A waveguide of width 5 with one bulge

x | 0 | 4 | 5 | 9 | 15 | 18
ceiling | 5 | 2 | 4 | 1 | 4 | 4
floor | 0 | −1 | 0 | −2 | −2 | −1

Two hard walls run straight between these heights, and level beyond them. Bound the eigenvalues λₙ of −∇² below the continuum.

Bounds are rounded outwards (lower ones down, upper ones up). Gaps and percentages come from the printed numbers, and those over 300% keep two significant digits.

The continuum's edge is π²/25 = 0.3947842. A cross-section of width w costs at least V = π²/w², so the lowest level of −f″ + Vf is a lower bound. Trial states f(x) times the local transverse ground state instead see W = V + (π²(a² + ab + b²)/3 + (a − b)²/4)/w², where a and b are the floor's and ceiling's slopes. So every level of −f″ + Wf is an upper bound (Born–Huang).

x | w | a, b | Ww²
0 to 4 | 5 to 3 | −1/4, −3/4 | 61π²/48 + 1/16 = 12.61
4 to 5 | 3 to 4 | 1, 2 | 10π²/3 + 1/4 = 33.15
5 to 9 | 4 to 3 | −1/2, −3/4 | 67π²/48 + 1/64 = 13.79
9 to 15 | 3 to 6 | 0, 1/2 | 13π²/12 + 1/16 = 10.75
15 to 18 | 6 to 5 | 1/3, 0 | 28π²/27 + 1/36 = 10.26

At the energy edge − κ², the solution that decays on the left starts with f′/f = κ. By Sturm, a level lies lower exactly if f has a node or ends with f′/f < −κ. In unit steps, integrate with each step's least V at κ = 0.15, and with its largest W at κ = 0. The integration carries unrounded values.

to x | w there | least V | f′/f | largest W | f′/f
1 | 9/2 | 0.395 | 0.150 | 0.622 | 0.212
2 | 4 | 0.487 | 0.228 | 0.788 | 0.472
3 | 7/2 | 0.617 | 0.375 | 1.029 | 0.718
4 | 3 | 0.806 | 0.568 | 1.401 | 0.959
5 | 4 | 0.617 | 0.521 | 3.683 | 1.784
6 | 15/4 | 0.617 | 0.504 | 0.981 | 0.910
7 | 7/2 | 0.702 | 0.551 | 1.126 | 0.865
8 | 13/4 | 0.806 | 0.628 | 1.306 | 0.941
9 | 3 | 0.934 | 0.721 | 1.532 | 1.051
10 | 7/2 | 0.806 | 0.674 | 1.195 | 0.919
11 | 4 | 0.617 | 0.555 | 0.878 | 0.745
12 | 9/2 | 0.487 | 0.434 | 0.672 | 0.594
13 | 5 | 0.395 | 0.319 | 0.531 | 0.462
14 | 11/2 | 0.326 | 0.206 | 0.430 | 0.341
15 | 6 | 0.274 | 0.086 | 0.356 | 0.224
16 | 17/3 | 0.274 | −0.014 | 0.320 | 0.119
17 | 16/3 | 0.307 | −0.082 | 0.361 | 0.076
18 | 5 | 0.347 | −0.117 | 0.411 | 0.085

The first ends above −0.15 with no node, so no level is below 0.3722. The second fails to show binding. These and finer steps give these levels, where with V only the first is a bound:

step | levels with V | with W
1 | 0.3755 | unbound
1/4 | 0.38585 | unbound
1/32 | 0.38853 | 0.3947185

Cutting off a lead 1.5 widths down with a Robin wall of coefficient κ leaves a tail that costs at least its threshold minus κ². So λₙ is at least the smaller of that and the cut region's n-th level, which finite elements bound by Lehmann–Goerisch. The same functions, with tails that decay at the rate κ, give upper bounds. Binding is the edge minus the upper bound.

n | κ | lower | upper | binding/edge | gap/binding
1 | 0.02029 | 0.3943709 | 0.3943722 | 0.10% | 0.32%

Neumann cuts at x = 0 and 18 leave level 2 at or above 0.7145, so exactly one level lies below the edge. Of the binding energy of λ₁, in steps of 1/32, V gives 1500%, and W gives 16%.